Building the Kantorovich potential of four atoms on 8 sites of a square lattice

A finite lattice model has four atoms, at most one per site. The sites are A (0,0), B (1,0), C (2,0), D (1,1), E (2,1), F (1,2), G (2,2), H (1,3):

  A B C
    D E
    F G
    H

The soft-core pair energy 200/(1 + r⁶/27) is rounded to w = 193, 154, 59, 36, 10, 7, 5 at squared distances r² = 1, 2, 4, 5, 8, 9, 10. The mean occupations are ρ = A 0.25, B 0.95, C 0.55, D 0.5, E 0.95, F 0.25, G 0.4, H 0.15. A plan is a mixture of configurations (lists of occupied sites) with these means, and V is the least mean repulsion of any plan. No quantum state with these occupations has less.

The pair energies are
    B   C   D   E   F   G   H
A 193  59 154  36  36  10   5
B     193 193 154  59  36   7
C         154 193  36  59   5
D             193 193 154  59
E                 154 193  36
F                     193 193
G                         154

Given any potential u on the sites, call a configuration's repulsion minus its sum of u its net energy. If c is the lowest of the 70 net energies, averaging gives V ≥ c + Σ u_i ρ_i. Start from the Hartree potential Σ_{j≠i} w_ij ρ_j, rounded: u = A 341, B 427, C 492, D 609, E 479, F 434, G 401, H 184. The lowest is ACFG, with c = 393 − 341 − 492 − 434 − 401 = −1275, so V ≥ −1275 + 1817.55 = 542.55.

If every lowest configuration has at most k atoms in a set S, but ρ(S) > k, raising u on S by δ gains δ(ρ(S) − k), until a fuller configuration ties. Each step scans many sets for an S with a large gain. It lists the configurations that are lowest, then one that ties with them soonest and its present net energy.
1. S = BEGH has ρ = 2.45 but gets 1 from ACFG. BCFG has 2 there, at 576 − 427 − 492 − 434 − 401 = −1178, so δ = 97. Now u = (341, 524, 492, 609, 576, 434, 498, 281), c = −1372, V ≥ 683.2.
2. S = BCE has ρ = 2.45 but gets at most 2 from ACFG, BCFG. BCEH has 3 there, at 588 − 524 − 492 − 576 − 281 = −1285, so δ = 87. Now u = (341, 611, 579, 609, 663, 434, 498, 281), c = −1546, V ≥ 722.35.
3. S = ABCDE has ρ = 3.2 but gets at most 3 from BCEH, BCFG. ACDE has 4 there, at 789 − 341 − 579 − 609 − 663 = −1403, so δ = 143. Now u = (484, 754, 722, 752, 806, 434, 498, 281), c = −1975, V ≥ 750.95.
4. S = BDEFG has ρ = 3.05 but gets 2 from ACDE, BCEH. BCDE has 3 there, at 1080 − 754 − 722 − 752 − 806 = −1954, so δ = 21. Now u = (484, 775, 722, 773, 827, 455, 519, 281), c = −2017, V ≥ 773.
5. S = ABF has ρ = 1.45 but gets 1 from ACDE, BCDE, BCEH. BCEF has 2 there, at 789 − 775 − 722 − 827 − 455 = −1990, so δ = 27. Now u = (511, 802, 722, 773, 827, 482, 519, 281), c = −2044, V ≥ 785.15.
6. S = DEFG has ρ = 2.1 but gets at most 2 from ACDE, BCDE, BCEF, BCEH. BDEG has 3 there, at 923 − 802 − 773 − 827 − 519 = −1998, so δ = 46. Now u = (511, 802, 722, 819, 873, 528, 565, 281), c = −2136, V ≥ 789.75.
7. S = AB has ρ = 1.2 but gets 1 from ACDE, BCDE, BCEF, BDEG. ABEG has 2 there, at 622 − 511 − 802 − 873 − 565 = −2129, so δ = 7. Now u = (518, 809, 722, 819, 873, 528, 565, 281), c = −2143, V ≥ 791.15.
8. S = ABCDFGH has ρ = 3.05 but gets 3 from ABEG, ACDE, BCDE, BCEF, BDEG. BCDG has 4 there, at 789 − 809 − 722 − 819 − 565 = −2126, so δ = 17. Now u = (535, 826, 739, 836, 873, 545, 582, 298), c = −2194, V ≥ 792.
9. S = H has ρ = 0.15 but gets none from ABEG, ACDE, BCDE, BCDG, BCEF, BDEG. BDEH has 1 there, at 642 − 826 − 836 − 873 − 298 = −2191, so δ = 3. Now u = (535, 826, 739, 836, 873, 545, 582, 301), c = −2194, V ≥ 792.45.
10. S = CEGH has ρ = 2.05 but gets 2 from ABEG, ACDE, BCDE, BCDG, BCEF, BDEG, BDEH. BCEG has 3 there, at 828 − 826 − 739 − 873 − 582 = −2192, so δ = 2. Now u = (535, 826, 741, 836, 875, 545, 584, 303), c = −2198, V ≥ 792.55.

The lowest configurations can now be mixed into ρ, and such a plan attains the bound:
probability | configuration | repulsion | sum of u
0.25 | BCEF | 193 + 154 + 59 + 193 + 36 + 154 = 789 | 2987
0.2 | ABEG | 193 + 36 + 10 + 154 + 36 + 193 = 622 | 2820
0.15 | BCDE | 193 + 193 + 154 + 154 + 193 + 193 = 1080 | 3278
0.15 | BDEH | 193 + 154 + 7 + 193 + 59 + 36 = 642 | 2840
0.1 | BDEG | 193 + 154 + 36 + 193 + 154 + 193 = 923 | 3121
0.05 | ACDE | 59 + 154 + 36 + 154 + 193 + 193 = 789 | 2987
0.05 | BCDG | 193 + 193 + 36 + 154 + 59 + 154 = 789 | 2987
0.05 | BCEG | 193 + 154 + 36 + 193 + 59 + 193 = 828 | 3026
Hence V = 0.25·789 + 0.2·622 + 0.15·1080 + 0.15·642 + 0.1·923 + 0.05·789 + 0.05·789 + 0.05·828 = 792.55, which is 116.21 below the mean field, Σ_{i<j} w_ij ρ_i ρ_j ≈ 908.76. Relative to that 116.21, the gap was 215% initially, 60% after step 2, 6.4% after step 5, 0.47% after step 8 and 0.086% after step 9.

Since c doesn't depend on ρ, the same u is a tangent bound for every other density:
charge moved | tangent bound | exact | an optimal plan
0.05 from E to B | 792.55 − 0.05·49 = 790.1 | 790.1 | 0.25 ABEG + 0.25 BCEF + 0.2 BCDE + 0.15 BDEH + 0.1 BCDG + 0.05 BDEG
0.2 from G to H | 792.55 − 0.2·281 = 736.35 | 740.85 | 0.3 BDEH + 0.25 BCEF + 0.15 ABEG + 0.1 BCDE + 0.05 ABCE + 0.05 ACDE + 0.05 BCDG + 0.05 BCEH
0.45 from B to H | 792.55 − 0.45·523 = 557.2 | 620.1 | 0.25 BDEH + 0.25 CDEH + 0.15 ACEG + 0.1 ACEF + 0.1 BEFG + 0.1 BEGH + 0.05 BCFG
0.55 from C to F | 792.55 − 0.55·196 = 684.75 | 774.3 | 0.3 BEFG + 0.25 BDEF + 0.2 ABEF + 0.15 BDEH + 0.05 ADEG + 0.05 BDFG